Two-electron density-matrix bounds for fluorophosphaethyne (FCP), (8e, 8o)

The model geometry is linear, with these bond lengths in Å: C–P 1.55; C–F 1.27. H is the Coulomb Hamiltonian of 8 electrons in the 8 natural orbitals of a ¹A₁ CASSCF/def2-TZVP solution, with 11 inner orbitals (7 a₁, 2 b₁, 2 b₂) kept full. This finite model is defined by its integrals in double precision, and its lower bounds say nothing about the continuum.

Orbitals (C2v labels; main atomic weights):
1 (a₁): σ(C–F); F 2p 69%, C 2p 17%
2 (a₁): σ(C–P); P 3p 45%, C 2s 35%
3 (b₁), 4 (b₂): π(C–P); P 3p 52%, C 2p 46%
5 (b₁), 6 (b₂): π*(C–P); C 2p 49%, P 3p 46%
7 (a₁): σ*(C–P, C–F); C 2s 46%, P 3p 31%
8 (a₁): σ*(C–P, C–F); C 2p 46%, P 3p 16%, non-valence 12%

The determinant Φ with occupations |22220000⟩ lies at −478.0246 hartree. E is H's lowest singlet eigenvalue, in millihartree (mEh) from there, and −E will be called the correlation energy. How closely does each positivity condition bound E, and what does it forbid?

Energy bounds are rounded outwards (lower ones down, upper ones up). The gaps and percentages that follow come from the printed numbers, and are rounded down where marked ≥.

⟨H⟩ is linear in the one- and two-electron density matrices (the moments), so its minimum under conditions that every state obeys is a lower bound, here certified in interval arithmetic. The minimizing moments are called the optimum. With annihilators a, occupations n = a†a and their total N, ⟨B†B⟩ ≥ 0 for any linear combination B of monomials aa (D), a†a† (Q) or a†a (G). For aaa (T1) or a†aa (T2), the three-electron terms cancel in ⟨B†B + BB†⟩ ≥ 0. The moments are spin-invariant, and obey the sum rules ⟨X(N − 8)⟩ = ⟨XS_z⟩ = 0 for X = 1 or a†a. So the 8 electrons form 10 singlet and 18 triplet pairs, as do the 8 holes. The 352 distinct moments fill blocks of these sizes.
operators | A₁ | A₂ | B₁ | B₂
D, Q, spin 0 | 16 | 4 | 8 | 8
D, Q, spin 1 | 8 | 4 | 8 | 8
G, spin 0 | 24 | 8 | 16 | 16
G, spin 1 | 24 | 8 | 16 | 16
T1, spin 1/2 | 52 | 32 | 42 | 42
T1, spin 3/2 | 12 | 16 | 14 | 14
T2, spin 1/2 | 160 | 96 | 128 | 128
T2, spin 3/2 | 64 | 48 | 56 | 56

H couples Φ by V = 187 mEh to a function with occupations |22111100⟩ that lies Δ = 849 above it, so those two alone reach about Δ/2 − √(V² + Δ²/4) = −39. Full CI (492 ¹A₁ functions) gives a state Ψ with the leading weights |22220000⟩ 0.908, |22111100⟩ 0.021, |22022000⟩ 0.018, |22200200⟩ 0.018, |21121010⟩ 0.0067, |21210110⟩ 0.0067 and occupations 1.980, 1.973, 1.927, 1.927, 0.074, 0.074, 0.030, 0.016. Ψ proves E ≤ −129.494 and is numerically exact, so a lower bound's gap to that is its own slack. Among cheaper upper bounds, CISD (51 functions) gives −118.6, CISDT (159 functions) gives −119.4 and CISDTQ (333 functions) gives −129.06.

In the ladder, Pauli caps each spin orbital at one electron. An eigenvalue is the least value of a condition's mean square over B with coefficients of norm 1, and the last column has those below −10⁻⁵ of the next two conditions, at each optimum.
conditions | E ≥ | gap | gap over −E | seconds | eigenvalues
D | −4868 | 4738.506 | 3659% | 0.04 | Q −3.0, G −12
D+Pauli | −2362 | 2232.506 | 1724% | 0.03 | Q −1.0, G −4.8
DQ | −738 | 608.506 | 470% | 0.04 | G −1.7, T1 −0.31
DG | −148.93 | 19.436 | 15% | 0.07 | Q −0.055, T1 −0.050
DQG | −143.69 | 14.196 | 11% | 0.09 | T1 −0.0092, T2 −0.012
DQG+T1 | −134.59 | 5.096 | 3.9% | 0.2 | T2 −0.0030
DQG+T2 | −130.426 | 0.932 | 0.72% | 1.1 | –
DQG+T1+T2 | −130.426 | 0.932 | 0.72% | 1.3 | –

D alone lets orbital 1 [σ(C–F)] hold 3.89 electrons, and Pauli closes 53% of the D gap.

The D+Pauli optimum violates Q, for example on orbital 1 [σ(C–F)]. For B = a†₁↑a†₁↓, B†B = (1−n₁↑)(1−n₁↓) = 1 − n₁↑ − n₁↓ + n₁↑n₁↓ has the mean 0.008 in Ψ, but −0.994 in that optimum. In all, Q closes 73% of the D+Pauli gap. Imposing this inequality alone gives E ≥ −1874, or 30% of the gain from Q.

The DQ optimum violates G, for example on orbitals 1 [σ(C–F)] and 2 [σ(C–P)]. For B = a†₁↑a₂↓, B†B = (1−n₁↑)n₂↓ = n₂↓ − n₁↑n₂↓ has the mean 0.009 in Ψ, but −0.089 in that optimum. In all, G closes 98% of the DQ gap. Imposing this inequality alone gives E ≥ −735, or 0.5% of the gain from G. All of G on these 2 orbitals gives E ≥ −732, or 1.0% of that gain.

The DG optimum violates Q, for example on orbitals 3 [π(C–P)] and 5 [π*(C–P)]. Take B₁ = a†₅↑a†₅↓ and B₂ = a†₃↑a†₃↓.
rounded mean of | Ψ | DG
B₁†B₁ = (1−n₅↑)(1−n₅↓) = 1 − n₅↑ − n₅↓ + n₅↑n₅↓ | 0.948 | 0.948
B₂†B₂ = (1−n₃↑)(1−n₃↓) = 1 − n₃↑ − n₃↓ + n₃↑n₃↓ | 0.021 | 0.019
B₁†B₂ = a₅↓a₅↑a†₃↑a†₃↓ = a†₃↑a†₃↓a₅↓a₅↑ | −0.136 | −0.155
In the last column the cross term's size exceeds the Cauchy–Schwarz limit √(0.948×0.019) = 0.134. For B = B₁ + 5B₂, ⟨B†B⟩ = 0.948 + 25×0.019 − 10×0.155 = −0.127, against 0.113 in Ψ. In all, Q closes 27% of the DG gap. Imposing this 2×2 block alone gives E ≥ −148.88, or 1.0% of the gain from Q. All of Q on these 2 orbitals gives E ≥ −148.88, or 1.0% of that gain.

The DQG optimum violates T1, for example on orbitals 1 [σ(C–F)], 2 [σ(C–P)] and 7, 8 [σ*(C–P, C–F)]. Take B₁ = a₈↑a₇↑a₂↑ and B₂ = a₈↑a₇↑a₁↑ (braces are anticommutators).
rounded mean of | Ψ | DQG
{B₁†, B₁} = n₂↑n₇↑n₈↑ + (1−n₂↑)(1−n₇↑)(1−n₈↑) = 1 − n₂↑ − n₇↑ − n₈↑ + n₂↑n₇↑ + n₂↑n₈↑ + n₇↑n₈↑ | 0.0031 | 0.0009
{B₂†, B₂} = n₁↑n₇↑n₈↑ + (1−n₁↑)(1−n₇↑)(1−n₈↑) | 0.0005 | 0.0003
{B₁†, B₂} = [n₇↑n₈↑ − (1−n₇↑)(1−n₈↑)]a†₂↑a₁↑ = −(1 − n₇↑ − n₈↑)a†₂↑a₁↑ | −0.0011 | −0.0030
In the last column the cross term's size exceeds the Cauchy–Schwarz limit √(0.0009×0.0003) = 0.0005. For B = B₁ + B₂, ⟨B†B + BB†⟩ = 0.0009 + 0.0003 − 2×0.0030 = −0.0048, against 0.0014 in Ψ. In all, T1 closes 64% of the DQG gap. Imposing this 2×2 block alone gives E ≥ −143.20, or 5.4% of the gain from T1. All of T1 on these 4 orbitals gives E ≥ −141.92, or 19% of that gain.

The DQG optimum violates T2, for example on orbitals 4 [π(C–P)] and 5, 6 [π*(C–P)]. Take B₁ = a†₅↓a₆↑a₄↓ and B₂ = a†₅↑a₆↑a₄↑.
rounded mean of | Ψ | DQG
{B₁†, B₁} = n₄↓(1−n₅↓)n₆↑ + (1−n₄↓)n₅↓(1−n₆↑) = n₅↓ − n₄↓n₅↓ + n₄↓n₆↑ − n₅↓n₆↑ | 0.0100 | 0.0043
{B₂†, B₂} = n₄↑(1−n₅↑)n₆↑ + (1−n₄↑)n₅↑(1−n₆↑) | 0.0048 | 0.0038
{B₁†, B₂} = −[n₆↑ + (1−n₆↑)]a†₄↓a†₅↑a₅↓a₄↑ = −a†₄↓a†₅↑a₅↓a₄↑ | −0.0034 | −0.0062
In the last column the cross term's size exceeds the Cauchy–Schwarz limit √(0.0043×0.0038) = 0.0040. For B = B₁ + B₂, ⟨B†B + BB†⟩ = 0.0043 + 0.0038 − 2×0.0062 = −0.0043, against 0.0080 in Ψ. In all, T2 closes 93% of the DQG gap. Imposing this 2×2 block alone gives E ≥ −143.65, or 0.3% of the gain from T2. All of T2 on these 3 orbitals gives E ≥ −143.61, or 0.6% of that gain.

T2 closes 82% of the DQG+T1 gap. Its eigenvalue −0.0030 at that optimum belongs to B = 0.54 n₅↑a₃↑ + 0.36 a†₆↑a₅↑a₄↑ + 0.30 n₅↓a₃↑ + 0.24 a†₅↓a₅↑a₃↓ − 0.21 a†₃↓a₅↓a₅↑ + …

The optima's moments, here and above, are uncertified. In this selection, n with no arrow counts both spins, and S is an orbital's spin.
rounded mean of | Ψ | DQG+T1+T2 | DQG+T1 | DQG | DQ
n₁ | 1.980 | 1.980 | 1.979 | 1.977 | 1.844
n₂ | 1.973 | 1.972 | 1.970 | 1.965 | 1.709
n₃, n₄ | 1.927 | 1.925 | 1.920 | 1.917 | 1.708
n₅, n₆ | 0.074 | 0.076 | 0.081 | 0.085 | 0.292
n₇ | 0.030 | 0.030 | 0.032 | 0.034 | 0.261
n₈ | 0.016 | 0.016 | 0.016 | 0.019 | 0.186
a†₅↑a†₅↓a₃↓a₃↑ | −0.136 | −0.138 | −0.142 | −0.142 | −0.379
a†₈↑a†₈↓a₁↓a₁↑ | −0.050 | −0.050 | −0.050 | −0.051 | −0.097
a†₇↑a†₇↓a₁↓a₁↑ | −0.042 | −0.042 | −0.044 | −0.042 | −0.085
S₃·S₅ | −0.017 | −0.016 | −0.018 | −0.016 | −0.004
S₃·S₄ | −0.009 | −0.010 | −0.011 | −0.017 | 0.039

So −130.426 ≤ E ≤ −129.494. CISD provably holds at least 118.6/143.69 ≥ 82.5% of the correlation energy by DQG, and 118.6/130.426 ≥ 90.9% by DQG+T1+T2.